Exactly solvable pieces for the SU(3) Heisenberg model on the hyperhoneycomb lattice, J = (1, 1)

SU(3) spins, each with three colours, sit on the infinite hyperhoneycomb lattice (the three-coordinated net (10,3)-b). Its 3D cell has four sites (A1 to A4), and A2(0,1,0) is A2 shifted by (0,1,0) cells. Each cell's six bonds form two symmetry classes:
class 1, J₁ = 1: A1–A4, A2–A3 (making dimers)
class 2, J₂ = 1: A1–A2, A1–A2(0,1,0), A3–A4(0,0,−1), A3–A4(1,0,−1) (making chains)
H = Σ J Pᵢⱼ counts each bond once, and Pᵢⱼ swaps two sites' colours. Bound the ground-state energy per site, e.

Decimal bounds are rounded outwards (lower ones down, upper ones up). Gaps and percentages come from the printed numbers.

Let pₖ be the mean of ⟨P⟩ over class k. The classes have 1/2 and 1 bonds per site, so e = (1/2)p₁ + p₂. An operator inequality on a small piece, averaged over its symmetry copies, constrains p₁ and p₂ in any state. Minimizing e under such constraints gives a lower bound. A piece's sites are numbered as listed. The sum C of all swaps within a set equals Σ (column − row) over the boxes of its Young diagram, which has at most three rows, and subsets' diagrams combine by the Littlewood–Richardson rule. Diagrams are given by row lengths, in the order of the C terms.

Single bonds allow −1 ≤ p₁, p₂ ≤ 1, so e ≥ −3/2, with the optimum p = (−1, −1).

Stars.
(a) On the three-arm star {A1, A2, A4, A2(0,1,0)}, P₁₂+P₁₃+P₁₄ = C(1…4) − C(2…4) has minimum −2, at [2,1,1] [2,1] (C = −2, 0), and next −1, at [3,1] [3] (C = 2, 3). Its bonds 1–3 (class 1) and 1–2, 1–4 (class 2) give p₁ + 2p₂ ≥ −2, which the last optimum's −3 violates.
By (a), e = (1/2)(p₁ + 2p₂) ≥ −1, now at p = (0, −1).

Trial states give upper bounds.
A group of n sites, antisymmetrized in n colours, has P = −1 inside. Between groups of n and m sites with s colours in common, ⟨P⟩ = s/(nm).
Colour {A1, A4} with 1,2 and {A2, A3} with 1,3, and repeat in every cell. Then p₁ = −1 and p₂ = 1/4, so e ≤ −1/4 = −0.25.
Colour {A1, A2, A4} with 1,2,3, {A3, A1(0,0,−1), A4(0,0,−1)} with 1,2,3, {A1(0,0,1), A2(0,0,1), A3(0,0,1)} with 1,2,3 and {A4(0,0,1), A2(0,0,2), A3(0,0,2)} with 1,2,3, and repeat by (1,2,0), (1,1,−1) and (1,−1,0). Then p₁ = (4 × (−1) + 2 × 1/3)/6 = −5/9 and p₂ = (4 × (−1) + 8 × 1/3)/12 = −1/9, so e ≤ −7/18 < −0.3888.
Random colours have e = 1/2, and the second state gains 8/9 on that.

Each row keeps the pieces above it, except in the last column. Gaps run from the exact fractions above to the −7/18 of the second state, relative to that gain.
pieces added | inequalities kept for these pieces (the strongest for each left side) | e ≥ | gap | e ≥ from these and single bonds
single bonds | 4 | −1.5000 | 125% | −1.5000
stars | 3 | −1.0000 | 69% | −1.0000
Of the inequalities kept in all rows together, two aren't printed above, as no bound in the table needs them.

So −1.0000 ≤ e ≤ −0.3888. With e ≤ −7/18, the inequalities above force p₂ ≤ 0.112.

With unweighted pieces alone, the bound depends on the number of colours as follows:
colours | inequalities that decide | e ≥
2 | p₁ + 2p₂ ≥ −1 (three-arm star) | −1/2
3 | p₁ + 2p₂ ≥ −2 (three-arm star) | −1
4, 5, 6 or 8 | p₁ ≥ −1 (bond); p₂ ≥ −1 (bond) | −3/2